Checking a proposed bound for the transverse-field Ising model on the complete bipartite graph of 2 + 3 sites

Each site has a spin ½ with Pauli matrices X, Y, Z, and a string is a product of these. A bound on the lowest eigenvalue E₀ is claimed by adding the numbered lines. Is the proof sound, and is the claim true?
  (a) H = Z₁Z₃ + Z₁Z₄ + Z₁Z₅ + Z₂Z₃ + Z₂Z₄ + Z₂Z₅ − 3X₁ − 3X₂ − 2X₃ − 2X₄ − 2X₅
    (1) −3X₁ + Z₁Z₃ ≥ −√10, as these anticommute
    (2) −3X₂ + Z₂Z₄ ≥ −√10, as these anticommute
    (3) −2X₃ + Z₂Z₃ ≥ −√5, as these anticommute
    (4) −2X₄ + Z₁Z₄ ≥ −√5, as these anticommute
    (5) −2X₅ + Z₁Z₅ ≥ −√5, as these anticommute
    (6) Z₂Z₅ ≥ −1
    Claim: E₀ ≥ −1 − 3√5 − 2√10
  (b) H = Z₁Z₃ + Z₁Z₄ + Z₁Z₅ + Z₂Z₃ + Z₂Z₄ + Z₂Z₅ − 5X₁ − 5X₂ − 5X₃ − 5X₄ − 5X₅
    (1) −5X₁ + Z₁Z₃ ≥ −√26, as these anticommute
    (2) −5X₂ + Z₂Z₄ ≥ −√26, as these anticommute
    (3) −5X₃ + Z₂Z₃ ≥ −√26, as these anticommute
    (4) −5X₄ + Z₁Z₄ ≥ −√26, as these anticommute
    (5) −5X₅ + Z₂Z₅ ≥ −√26, as these anticommute
    (6) Z₁Z₅ ≥ −1
    Claim: E₀ ≥ −1 − 5√26
  (c) H = 2Z₁Z₃ + 2Z₁Z₄ + 2Z₁Z₅ + 2Z₂Z₃ + 2Z₂Z₄ + 2Z₂Z₅ − 2X₁ − 2X₂ − 5X₃ − 5X₄ − 5X₅
    (1) −2X₁ + 2Z₁Z₃ ≥ −2√2, as these anticommute
    (2) −2X₂ + 2Z₂Z₄ ≥ −2, as when one string is ±1 the rest have mean 0
    (3) −5X₃ + 2Z₂Z₃ ≥ −5, as when one string is ±1 the rest have mean 0
    (4) −5X₄ + 2Z₁Z₄ ≥ −√29, as these anticommute
    (5) −5X₅ + 2Z₁Z₅ ≥ −√29, as these anticommute
    (6) 2Z₂Z₅ ≥ −2
    Claim: E₀ ≥ −9 − 2√2 − 2√29

Proved bounds are rounded outwards (lower ones down, upper ones up). Percentages come from the rounded numbers as printed.

(a) Line by line:
(1) (−3X₁ + Z₁Z₃)² = 10, so the minimum is −√10.
(2) (−3X₂ + Z₂Z₄)² = 10, so the minimum is −√10.
(3) (−2X₃ + Z₂Z₃)² = 5, so the minimum is −√5.
(4) (−2X₄ + Z₁Z₄)² = 5, so the minimum is −√5.
(5) (−2X₅ + Z₁Z₅)² = 5, so the minimum is −√5.
(6) (Z₂Z₅)² = 1, so the minimum is −1.
The left sides add up to H. So the proof is sound, and E₀ ≥ −1 − 3√5 − 2√10 ≥ −14.0328.

For an upper bound, take these blocks side by side (unnormalized, with Z = 1 on ↑):
  4|↑↑⟩ + 5|↑↓⟩ + 5|↓↑⟩ + 4|↓↓⟩ on sites 1 and 3, with ⟨X₁⟩ = ⟨X₃⟩ = 40/41, ⟨Z₁⟩ = ⟨Z₃⟩ = 0, ⟨Z₁Z₃⟩ = −9/41
  4|↑↑↑⟩ + 5|↑↑↓⟩ + 5|↑↓↑⟩ + 6|↑↓↓⟩ + 6|↓↑↑⟩ + 5|↓↑↓⟩ + 5|↓↓↑⟩ + 4|↓↓↓⟩ on sites 2, 4 and 5, with ⟨X₂⟩ = 49/51, ⟨Z₂⟩ = ⟨Z₄⟩ = ⟨Z₅⟩ = 0, ⟨X₄⟩ = ⟨X₅⟩ = 50/51, ⟨Z₂Z₄⟩ = ⟨Z₂Z₅⟩ = −10/51
A term's mean is the product of its parts' means in the blocks. This gives ⟨H⟩ = −9/41 − 10/51 − 10/51 − 3·(40/41) − 3·(49/51) − 2·(40/41) − 2·(50/51) − 2·(50/51) ≤ −12.2936.

Hence −14.0328 ≤ E₀ ≤ −12.2936, a gap of 14% of the trial energy's depth below the spectrum's mean (at 0). Numerically (uncertified) E₀ ≈ −12.6798, so the lower bound has 78% of the slack.

(b) Line by line:
(1) (−5X₁ + Z₁Z₃)² = 26, so the minimum is −√26.
(2) (−5X₂ + Z₂Z₄)² = 26, so the minimum is −√26.
(3) (−5X₃ + Z₂Z₃)² = 26, so the minimum is −√26.
(4) (−5X₄ + Z₁Z₄)² = 26, so the minimum is −√26.
(5) (−5X₅ + Z₂Z₅)² = 26, so the minimum is −√26.
(6) (Z₁Z₅)² = 1, so the minimum is −1.
The left sides add up to H. So the proof is sound, and E₀ ≥ −1 − 5√26 ≥ −26.4951.

For an upper bound, take the state with X₁ = X₂ = X₃ = X₄ = X₅ = 1. Only products of the fixed strings have nonzero means, so ⟨Z₁Z₃⟩ = ⟨Z₁Z₄⟩ = ⟨Z₁Z₅⟩ = ⟨Z₂Z₃⟩ = ⟨Z₂Z₄⟩ = ⟨Z₂Z₅⟩ = 0. This gives ⟨H⟩ = −5 − 5 − 5 − 5 − 5 = −25.

Hence −26.4951 ≤ E₀ ≤ −25, a gap of 6.0% of the trial energy's depth below the spectrum's mean (at 0). Numerically E₀ ≈ −25.3090, so the lower bound has 79% of the slack.

(c) Line by line:
(1) (−2X₁ + 2Z₁Z₃)² = 8, so the minimum is −2√2.
(2) (−2X₂ + 2Z₂Z₄)² = 8, so the minimum is −2√2, not −2. It is reached where no one string is ±1.
(3) (−5X₃ + 2Z₂Z₃)² = 29, so the minimum is −√29, not −5. It is reached where no one string is ±1.
(4) (−5X₄ + 2Z₁Z₄)² = 29, so the minimum is −√29.
(5) (−5X₅ + 2Z₁Z₅)² = 29, so the minimum is −√29.
(6) (2Z₂Z₅)² = 4, so the minimum is −2.
The left sides add up to H. With lines (2) and (3) corrected, the argument proves only E₀ ≥ −2√2 − 2√2 − √29 − √29 − √29 − 2 = −2 − 4√2 − 3√29 ≥ −23.8124, against the claimed −9 − 2√2 − 2√29 ≈ −22.5988.

For an upper bound, take these blocks side by side:
  2|↑↑⟩ + 4|↑↓⟩ + |↓↑⟩ + |↓↓⟩ on sites 1 and 3, with ⟨X₁⟩ = 6/11, ⟨Z₁⟩ = ⟨X₃⟩ = 9/11, ⟨Z₃⟩ = ⟨Z₁Z₃⟩ = −6/11
  2|↑↑⟩ + 4|↑↓⟩ + |↓↑⟩ + |↓↓⟩ on sites 2 and 4, with ⟨X₂⟩ = 6/11, ⟨Z₂⟩ = ⟨X₄⟩ = 9/11, ⟨Z₄⟩ = ⟨Z₂Z₄⟩ = −6/11
  |↑⟩ + 2|↓⟩ on site 5, with ⟨X₅⟩ = 4/5, ⟨Z₅⟩ = −3/5
This gives ⟨H⟩ = 2·(−6/11) + 2·(9/11)·(−6/11) + 2·(9/11)·(−3/5) + 2·(9/11)·(−6/11) + 2·(−6/11) + 2·(9/11)·(−3/5) − 2·(6/11) − 2·(6/11) − 5·(9/11) − 5·(9/11) − 5·(4/5) ≤ −20.2942. That does not contradict the claim.

On any set of mutually anticommuting strings P, Σ⟨P⟩² ≤ 1, because the operator Σ⟨P⟩P has the mean Σ⟨P⟩² and squares to that same number. These inequalities can be added with weights. The weighted sets
  1 × {Z₁Z₃, X₁}
  4 × {Z₁Z₃, X₃}
  1 × {Z₂Z₃, X₂}
  4 × {Z₂Z₃, X₃}
  5 × {Z₁Z₄, X₄}
  2 × {Z₂Z₄, X₂}
  3 × {Z₂Z₄, X₄}
  2 × {Z₁Z₅, X₁}
  3 × {Z₁Z₅, X₅}
  5 × {Z₂Z₅, X₅}
add up to 5⟨Z₁Z₃⟩² + 5⟨Z₁Z₄⟩² + 5⟨Z₁Z₅⟩² + 5⟨Z₂Z₃⟩² + 5⟨Z₂Z₄⟩² + 5⟨Z₂Z₅⟩² + 3⟨X₁⟩² + 3⟨X₂⟩² + 8⟨X₃⟩² + 8⟨X₄⟩² + 8⟨X₅⟩² ≤ 30. By Cauchy–Schwarz, with each squared coupling divided by its coefficient in that sum,
  ⟨H⟩² ≤ 30·(4/5 + 4/5 + 4/5 + 4/5 + 4/5 + 4/5 + 4/3 + 4/3 + 25/8 + 25/8 + 25/8) = 2021/4,
so E₀ ≥ −√2021/2 ≥ −22.4778. The claim is true, though its proof was not sound.

Hence −22.4778 ≤ E₀ ≤ −20.2942, a gap of 11% of the trial energy's depth below the spectrum's mean (at 0). Numerically E₀ ≈ −21.1532, so the lower bound has 61% of the slack.